A lower bound worked in full for the cyclopropyl radical (C₃H₅), (3e, 3o)

The model geometry is Cs, with these bond lengths in Å: C1–C2, C1–C3 1.47; C2–C3 1.53; C1–H1 1.08; C2–H2, C3–H5 1.09; C2–H3, C3–H4 1.09. Angles: H2–C2–C3 117°, H3–C2–C3 119°, H1–C1–C2 132°. Dihedrals: C1–C2–C3–H4 108°, H2–C2–C3–C1 109°, H1–C1–C2–C3 about −123°. H is the Coulomb Hamiltonian of 3 electrons in the 3 natural orbitals of a ²A′ CASSCF/cc-pVDZ solution, with 10 inner orbitals (6 a′, 4 a″) kept full.

Orbitals (Cs labels; main atomic weights):
1 (a′): σ(C1–H1); H1 1s 43%, C1 2p 36%
2 (a′): on C1; C1 2p 82%, C1 2s 9%
3 (a′): σ*(C1–H1); H1 1s 53%, C1 2p 23%

With E_pq = Σ_σ a†_pσ a_qσ, and leaving out the constant energy of the nuclei and inner orbitals, H = Σ h_pq E_pq + ½ Σ (pq|rs)(E_pq E_rs − δ_qr E_ps). The integrals below, rounded to whole millihartrees (mEh), define this finite model, whose lower bounds say nothing about the continuum. Those not related to them by permutation symmetry are zero.
h₁₁ = −1800, h₂₂ = −1259, h₃₃ = −891, h₁₂ = −16, h₁₃ = 96, h₂₃ = 19
(11|11) = 692, (22|22) = 556, (33|33) = 708, (11|22) = 455, (11|33) = 671, (22|33) = 457
(12|12) = 38, (13|13) = 162, (23|23) = 28
(11|12) = −17, (11|13) = −7, (11|23) = −17, (12|13) = −17, (12|22) = 32, (12|23) = −20, (12|33) = −26, (13|22) = −97, (13|23) = −25, (13|33) = 10, (22|23) = −1, (23|33) = −11

Enclose its lowest doublet energy E by a trial state and a certificate short enough to check.

Energy bounds are rounded outwards (lower ones down, upper ones up), and floors on eigenvalues and the certificate's constant are rounded down. Gaps come from the printed energies.

The determinant Φ with occupations |210⟩ has E₀ = 2h₁₁ + h₂₂ + (11|11) + 2(11|22) − (12|12) = −3295. These orthogonal functions have its spin:
E₃₁²Φ/2, with coupling to Φ (13|13) = 162, lies −2h₁₁ + 2h₃₃ − (11|11) + (33|33) − 2(11|22) + 2(22|33) + (12|12) − (23|23) = 1848 above it
E₂₁E₃₂Φ, with squared norm 2 and coupling to Φ −h₁₃ − (11|13) + 2(12|23) − (13|22) = −32
E₃₁E₃₂Φ, with coupling to Φ (13|23) = −25
On Φ and these, H − E₀ has the lower triangle [0; 162, 1848; −32, 11, 1742; −25, 43, −26, 1601]. The coefficients 1, −0.09, 0.02, 0.02 give E ≤ −3295 − 15.3492/1.0093 ≤ −3310.20. Full CI, which is numerically exact, gives E ≤ −3310.719, so the correlation energy E₀ − E is 15.719 mEh.

On 3 electrons, H is a sum over pairs of K = (h + h′)/2 + v, where h and h′ act on the pair's two electrons and v is their repulsion. A doublet has on average 1.5 singlet and 1.5 triplet pairs. Each costs at least K's lowest eigenvalue for its spin (the D condition). The normalized pair 11 has 2×(−1800)/2 + 692 = −1108.0, and 12 has (−1800 − 1259)/2 + 455 ± 38. Here are K's blocks, as rounded lower triangles, each with a floor on its eigenvalues that was proved by exact elimination.
Singlet 11, 12, 13, 22, 23, 33: [−1108.0; −35.4, −1036.5; 58.0, −24.5, −512.5; 38.0, 33.9, −28.3, −703.0; −24.0, −69.0, −59.0, 12.0, −590.0; 162.0, −35.4, 82.0, 28.0, −2.1, −183.0] ≥ −1152.6
Triplet 12, 13, 23: [−1112.5; 9.5, −836.5; 29.0, −9.0, −646.0] ≥ −1114.7
So E ≥ −1.5×1152.6 − 1.5×1114.7 ≥ −3401.0, a gap of 574% of the correlation energy.

Holes give the Q condition. The full shell has the Fock elements F₁₁ = −1800 + 692 + 2×455 − 38 + 2×671 − 162 = 944, F₂₂ = −1259 + 556 + 2×455 − 38 + 2×457 − 28 = 1055, F₃₃ = −891 + 708 + 2×671 − 162 + 2×457 − 28 = 1883, F₁₂ = −28, F₁₃ = −75 and F₂₃ = −10, and the energy tr(h + F) = −68. Its 3 holes have −F for h and the same repulsion, and form 1.5 singlet and 1.5 triplet pairs.
Singlet 11, 12, 13, 22, 23, 33: [−252.0; −4.2, −506.5; 43.1, −29.0, −580.5; 38.0, 65.1, −28.3, −499.0; −24.0, −79.5, −37.0, 5.7, −984.0; 162.0, −35.4, 67.2, 28.0, −8.5, −1175.0] ≥ −1210.8
Triplet 12, 13, 23: [−582.5; 5.0, −904.5; 39.5, 13.0, −1040.0] ≥ −1044.6
So E ≥ −68 − 1.5×1210.8 − 1.5×1044.6 = −3451.1, a gap of 893%.

Subtracting squares first does better. Let γ_pq = ⟨E_pq⟩ and Γ_pq,rs = Σ_στ ⟨a†_pσ a†_qτ a_sτ a_rσ⟩ = Γ_qp,sr = Γ_rs,pq in a real state, so that ⟨H⟩ = Σ h_pq γ_pq + ½ Σ (pr|qs) Γ_pq,rs. ‖B‖² is ⟨B†B⟩ summed over any spin components, P†_pq = a†_p↑a†_q↓ + a†_q↑a†_p↓ (one term if p = q), and σ_pq = a†_p σ a_q with Pauli's matrices.
s₁ = ‖P†₁₃ + 0.28P†₁₁ − 0.08P†₁₂ + 0.03P†₃₃‖² = 2.0921 − 1.0848γ₁₁ − 0.0064γ₂₂ − 1.0009γ₃₃ + 0.0448γ₁₂ − 0.62γ₁₃ + 0.16γ₂₃ + 0.0392Γ₁₁,₁₁ + 0.0064Γ₁₂,₁₂ + 0.0064Γ₁₂,₂₁ + Γ₁₃,₁₃ + Γ₁₃,₃₁ + 0.00045Γ₃₃,₃₃ − 0.0448Γ₁₁,₁₂ + 0.56Γ₁₁,₁₃ + 0.0084Γ₁₁,₃₃ − 0.16Γ₁₂,₁₃ − 0.16Γ₁₂,₃₁ − 0.0048Γ₁₂,₃₃ + 0.06Γ₁₃,₃₃
s₂ = ‖P†₁₁ − 0.51P†₁₂ − 0.32P†₁₃ + 0.11P†₃₃‖² = 1.7371 − 1.3625γ₁₁ − 0.2601γ₂₂ − 0.1145γ₃₃ + 1.02γ₁₂ + 0.7104γ₁₃ − 0.3264γ₂₃ + 0.5Γ₁₁,₁₁ + 0.2601Γ₁₂,₁₂ + 0.2601Γ₁₂,₂₁ + 0.1024Γ₁₃,₁₃ + 0.1024Γ₁₃,₃₁ + 0.00605Γ₃₃,₃₃ − 1.02Γ₁₁,₁₂ − 0.64Γ₁₁,₁₃ + 0.11Γ₁₁,₃₃ + 0.3264Γ₁₂,₁₃ + 0.3264Γ₁₂,₃₁ − 0.1122Γ₁₂,₃₃ − 0.0704Γ₁₃,₃₃
s₃ = ‖P†₂₂ + 0.22P†₁₁ + 0.1P†₁₂‖² = 1.0684 − 0.0584γ₁₁ − 1.01γ₂₂ − 0.244γ₁₂ + 0.0242Γ₁₁,₁₁ + 0.01Γ₁₂,₁₂ + 0.01Γ₁₂,₂₁ + 0.5Γ₂₂,₂₂ + 0.044Γ₁₁,₁₂ + 0.22Γ₁₁,₂₂ + 0.2Γ₁₂,₂₂
s₄ = ‖σ₁₃ − 0.09σ₃₁ + 0.04σ₂₁ + 0.04σ₂₂‖² = 0.0291γ₁₁ + 0.0048γ₂₂ + 3γ₃₃ + 0.0096γ₁₂ − 0.0032Γ₁₂,₁₂ − 0.0016Γ₁₂,₂₁ − 2.0162Γ₁₃,₁₃ − 1.0081Γ₁₃,₃₁ − 0.0048Γ₂₂,₂₂ − 0.24Γ₁₁,₂₃ + 0.54Γ₁₁,₃₃ + 0.0144Γ₁₂,₁₃ − 0.0096Γ₁₂,₂₂ − 0.1456Γ₁₂,₂₃ + 0.0072Γ₁₂,₃₁ − 0.0728Γ₁₂,₃₂
s₅ = ‖σ₁₃ − 0.09σ₃₁ + 0.04σ₂₂ + 0.04σ₃₂‖² = 0.0243γ₁₁ + 0.0096γ₂₂ + 3γ₃₃ − 0.0216γ₁₂ − 2.0162Γ₁₃,₁₃ − 1.0081Γ₁₃,₃₁ − 0.0048Γ₂₂,₂₂ − 0.0032Γ₂₃,₂₃ − 0.0016Γ₂₃,₃₂ + 0.54Γ₁₁,₃₃ − 0.1456Γ₁₂,₂₃ − 0.0728Γ₁₂,₃₂ − 0.24Γ₁₂,₃₃ + 0.0144Γ₁₃,₂₃ + 0.0072Γ₁₃,₃₂ − 0.0096Γ₂₂,₂₃

In ⟨H⟩ − 318.6s₁ − 57s₂ − 158.7s₃ − 125.2s₄ − 140.5s₅, these coefficients change:
constant: −2.0921×318.6 − 1.7371×57 − 1.0684×158.7 ≥ −935.12
γ₁₁: −1800 + 1.0848×318.6 + 1.3625×57 + 0.0584×158.7 − 0.0291×125.2 − 0.0243×140.5 ≈ −1374.51
γ₂₂: −1259 + 0.0064×318.6 + 0.2601×57 + 1.01×158.7 − 0.0048×125.2 − 0.0096×140.5 ≈ −1083.8
γ₃₃: −891 + 1.0009×318.6 + 0.1145×57 − 3×125.2 − 3×140.5 ≈ −1362.69
γ₁₂: −32 − 0.0448×318.6 − 1.02×57 + 0.244×158.7 − 0.0096×125.2 + 0.0216×140.5 ≈ −63.86
γ₁₃: 192 + 0.62×318.6 − 0.7104×57 ≈ 349.04
γ₂₃: 38 − 0.16×318.6 + 0.3264×57 ≈ 5.63
Γ₁₁,₁₁: 346 − 0.0392×318.6 − 0.5×57 − 0.0242×158.7 ≈ 301.17
Γ₁₂,₁₂: 455 − 0.0064×318.6 − 0.2601×57 − 0.01×158.7 + 0.0032×125.2 ≈ 436.95
Γ₁₂,₂₁: 38 − 0.0064×318.6 − 0.2601×57 − 0.01×158.7 + 0.0016×125.2 ≈ 19.75
Γ₁₃,₁₃: 671 − 318.6 − 0.1024×57 + 2.0162×125.2 + 2.0162×140.5 ≈ 882.27
Γ₁₃,₃₁: 162 − 318.6 − 0.1024×57 + 1.0081×125.2 + 1.0081×140.5 ≈ 105.42
Γ₂₂,₂₂: 278 − 0.5×158.7 + 0.0048×125.2 + 0.0048×140.5 ≈ 199.93
Γ₂₃,₂₃: 457 + 0.0032×140.5 ≈ 457.45
Γ₂₃,₃₂: 28 + 0.0016×140.5 ≈ 28.22
Γ₃₃,₃₃: 354 − 0.00045×318.6 − 0.00605×57 ≈ 353.51
Γ₁₁,₁₂: −34 + 0.0448×318.6 + 1.02×57 − 0.044×158.7 ≈ 31.43
Γ₁₁,₁₃: −14 − 0.56×318.6 + 0.64×57 ≈ −155.94
Γ₁₁,₂₂: 38 − 0.22×158.7 ≈ 3.09
Γ₁₁,₂₃: −34 + 0.24×125.2 ≈ −3.95
Γ₁₁,₃₃: 162 − 0.0084×318.6 − 0.11×57 − 0.54×125.2 − 0.54×140.5 ≈ 9.58
Γ₁₂,₁₃: −34 + 0.16×318.6 − 0.3264×57 − 0.0144×125.2 ≈ −3.43
Γ₁₂,₂₂: 64 − 0.2×158.7 + 0.0096×125.2 ≈ 33.46
Γ₁₂,₂₃: −40 + 0.1456×125.2 + 0.1456×140.5 ≈ −1.31
Γ₁₂,₃₁: −34 + 0.16×318.6 − 0.3264×57 − 0.0072×125.2 ≈ −2.53
Γ₁₂,₃₂: −194 + 0.0728×125.2 + 0.0728×140.5 ≈ −174.66
Γ₁₂,₃₃: −50 + 0.0048×318.6 + 0.1122×57 + 0.24×140.5 ≈ −8.36
Γ₁₃,₂₃: −52 − 0.0144×140.5 ≈ −54.02
Γ₁₃,₃₂: −50 − 0.0072×140.5 ≈ −51.01
Γ₁₃,₃₃: 20 − 0.06×318.6 + 0.0704×57 ≈ 4.9
Γ₂₂,₂₃: −2 + 0.0096×140.5 ≈ −0.65
Sharing each, unrounded, among its equal moments gives new integrals, and a new K.
Singlet 11, 12, 13, 22, 23, 33: [−772.17; −0.35, −772.46; 13.14, −1.57, −380.92; 3.09, 1.08, −28.28, −683.95; −2.79, −0.73, −68.48, 1.53, −737.57; 9.58, −5.91, 126.87, 28.00, −13.57, −655.66] ≥ −773.06
Triplet 12, 13, 23: [−811.95; 0.96, −591.75; −0.59, −17.47, −794.02] ≥ −811.98
So E ≥ −935.12 − 1.5×773.06 − 1.5×811.98 = −3312.68, a gap of 12%, and with the short trial state −3312.68 ≤ E ≤ −3310.20.

What each square buys, with the weights optimized afresh each time:
square | E ≥ with those up to it | E ≥ with all but it
s₁ | −3377.5 | −3384.5
s₂ | −3335.7 | −3341.3
s₃ | −3326.1 | −3332.9
s₄ | −3317.2 | −3318.9
s₅ | −3312.7 | −3317.2

A semidefinite program over all squares of aa, a†a† and a†a (DQG) certifies −3311.113 (a gap of 2.5%, in 0.03 s). Adding T1 and T2′, the sums of two squares of cubic operators whose three-electron terms cancel, gives −3310.720 (exact but for rounding).